A sum of squares for the Majorana–Hubbard model on a graph of six sites and seven bonds

The γᵢ are Hermitian, with γᵢγⱼ + γⱼγᵢ = 2δᵢⱼ, and act on 8 states, of both fermion parities. A string is a Hermitian product such as iγ₁γ₂, and squares to 1. Enclose the lowest eigenvalue E₀ of
  (a) H = −2iγ₁γ₂ + 3iγ₁γ₃ + 3iγ₂γ₃ − iγ₃γ₄ − iγ₃γ₅ − iγ₄γ₆ − iγ₅γ₆ − 2γ₃γ₄γ₅γ₆
  (b) H = −iγ₁γ₂ − iγ₁γ₃ − iγ₂γ₃ + 3iγ₃γ₄ + 3iγ₃γ₅ + iγ₄γ₆ + iγ₅γ₆ + γ₃γ₄γ₅γ₆

Bounds are rounded outwards (lower ones down, upper ones up). Unless stated otherwise, percentages come from the rounded numbers as printed.

(a) Giving each term its own lowest eigenvalue, E₀ ≥ −14. The aim is to write the energy as a constant plus squares A†A, whose means cannot be negative. Take
  A₁ = 6 − 3iγ₃γ₄ − 3iγ₃γ₅ − 3iγ₄γ₆ − 3iγ₅γ₆ − γ₁γ₄ − γ₂γ₄ − γ₁γ₅ − γ₂γ₅
    A₁†A₁ = 76 − 36iγ₃γ₄ − 36iγ₃γ₅ − 36iγ₄γ₆ − 36iγ₅γ₆ + 12iγ₁γ₃ + 12iγ₂γ₃ − 12iγ₁γ₆ − 12iγ₂γ₆
  A₂ = 8 − 3iγ₁γ₂ + 4iγ₁γ₃ + 4iγ₂γ₃ − 3γ₃γ₄γ₅γ₆ + γ₃γ₆
    A₂†A₂ = 115 − 48iγ₁γ₂ + 64iγ₁γ₃ + 64iγ₂γ₃ − 48γ₃γ₄γ₅γ₆ + 18iγ₁γ₂γ₃γ₄γ₅γ₆ + 8iγ₁γ₆ + 8iγ₂γ₆
Let W = 2A₁†A₁ + 3A₂†A₂, and compare it with the energy term by term:
operator | coefficient in W | in 72H
iγ₁γ₂ | 3·(−48) = −144 | −144
iγ₁γ₃ | 2·12 + 3·64 = 216 | 216
iγ₂γ₃ | 2·12 + 3·64 = 216 | 216
iγ₃γ₄ | 2·(−36) = −72 | −72
iγ₃γ₅ | 2·(−36) = −72 | −72
iγ₄γ₆ | 2·(−36) = −72 | −72
iγ₅γ₆ | 2·(−36) = −72 | −72
γ₃γ₄γ₅γ₆ | 3·(−48) = −144 | −144
iγ₁γ₆ | 2·(−12) + 3·8 = 0 | 0
iγ₂γ₆ | 2·(−12) + 3·8 = 0 | 0
iγ₁γ₂γ₃γ₄γ₅γ₆ | 3·18 = 54 | 0
1 | 2·76 + 3·115 = 497 | 0
So 72H = W − 497 − 54iγ₁γ₂γ₃γ₄γ₅γ₆. As ⟨W⟩ ≥ 0 and no string's mean exceeds 1 in size, E₀ ≥ (−497 − 54)/72 = −551/72 ≥ −7.6528.

For an upper bound, start from the state with iγ₁γ₂ = iγ₃γ₅ = iγ₄γ₆ = 1. With c = cos θ and s = sin θ, U = exp(iθG/2) has U†PU = cP + i·sPG if P anticommutes with G. Apply U in turn for
  G = iγ₁γ₅, c₁ = 15/17, s₁ = −8/17
  G = iγ₂γ₅, c₂ = 15/17, s₂ = −8/17
Only products of the fixed strings have nonzero means in the starting state, so ⟨iγ₁γ₂⟩ = ⟨iγ₃γ₅⟩ = ⟨γ₃γ₄γ₅γ₆⟩ = c₁c₂ = 225/289, ⟨iγ₁γ₃⟩ = s₁ = −8/17, ⟨iγ₂γ₃⟩ = c₁s₂ = −120/289, ⟨iγ₃γ₄⟩ = ⟨iγ₅γ₆⟩ = 0, ⟨iγ₄γ₆⟩ = 1. This gives ⟨H⟩ = −2·(225/289) + 3·(−8/17) + 3·(−120/289) − 225/289 − 1 − 2·(225/289) = −2182/289 ≤ −7.5501.

Hence −7.6528 ≤ E₀ ≤ −7.5501, a gap of 1.4% of the trial energy's depth below the spectrum's mean (at 0). Numerically (uncertified) E₀ ≈ −7.6158, so the upper bound has 64% of the slack. Of the unrounded lower bound's slack in the ground state, in shares rounded to add up, the squares in turn hold 28%, 72%, and the leftover terms 0%.

(b) Term by term, E₀ ≥ −12. Take
  A₁ = 3 + (6 − 6i)γ₁γ₃ − 6iγ₂γ₃ + γ₃γ₆ − 6iγ₁γ₄γ₅γ₆
    A₁†A₁ = 154 − 36iγ₁γ₃ − 36iγ₂γ₃ − 72iγ₁γ₂ − 12iγ₁γ₆ + 72γ₃γ₄γ₅γ₆ − 12iγ₂γ₆
  A₂ = γ₁ + γ₂ + 6γ₄ + 6γ₅ − 9iγ₃ + 3iγ₆
    A₂†A₂ = 164 − 18iγ₁γ₃ + 6iγ₁γ₆ − 18iγ₂γ₃ + 6iγ₂γ₆ + 108iγ₃γ₄ + 36iγ₄γ₆ + 108iγ₃γ₅ + 36iγ₅γ₆
Let W = A₁†A₁ + 2A₂†A₂:
operator | in W | in 72H
iγ₁γ₂ | −72 | −72
iγ₁γ₃ | −36 + 2·(−18) = −72 | −72
iγ₂γ₃ | −36 + 2·(−18) = −72 | −72
iγ₃γ₄ | 2·108 = 216 | 216
iγ₃γ₅ | 2·108 = 216 | 216
iγ₄γ₆ | 2·36 = 72 | 72
iγ₅γ₆ | 2·36 = 72 | 72
γ₃γ₄γ₅γ₆ | 72 | 72
iγ₁γ₆ | −12 + 2·6 = 0 | 0
iγ₂γ₆ | −12 + 2·6 = 0 | 0
1 | 154 + 2·164 = 482 | 0
So 72H = W − 482. As ⟨W⟩ ≥ 0, E₀ ≥ −241/36 ≥ −6.6945.

For an upper bound, start from the state with iγ₁γ₂ = 1, iγ₃γ₄ = iγ₅γ₆ = −1. Apply U in turn for
  G = iγ₃γ₆, c₁ = 15/17, s₁ = 8/17
  G = iγ₂γ₄, c₂ = 40/41, s₂ = −9/41
  G = iγ₁γ₄, c₃ = 40/41, s₃ = −9/41
Then ⟨iγ₁γ₂⟩ = c₂c₃ = 1600/1681, ⟨iγ₁γ₃⟩ = −c₁c₂s₃ = 5400/28577, ⟨iγ₂γ₃⟩ = −c₁s₂ = 135/697, ⟨iγ₃γ₄⟩ = −c₁c₂c₃ = −24000/28577, ⟨iγ₃γ₅⟩ = −s₁ = −8/17, ⟨iγ₄γ₆⟩ = s₁c₂c₃ = 12800/28577, ⟨iγ₅γ₆⟩ = −c₁ = −15/17, ⟨γ₃γ₄γ₅γ₆⟩ = −c₂c₃ = −1600/1681. This gives ⟨H⟩ = −1600/1681 − 5400/28577 − 135/697 + 3·(−24000/28577) + 3·(−8/17) + 12800/28577 − 15/17 − 1600/1681 ≤ −6.6519.

Hence −6.6945 ≤ E₀ ≤ −6.6519, a gap of 0.64% of the trial energy's depth below the spectrum's mean (at 0). Numerically E₀ ≈ −6.6581, so the lower bound has 85% of the slack. The squares hold 31%, 69%.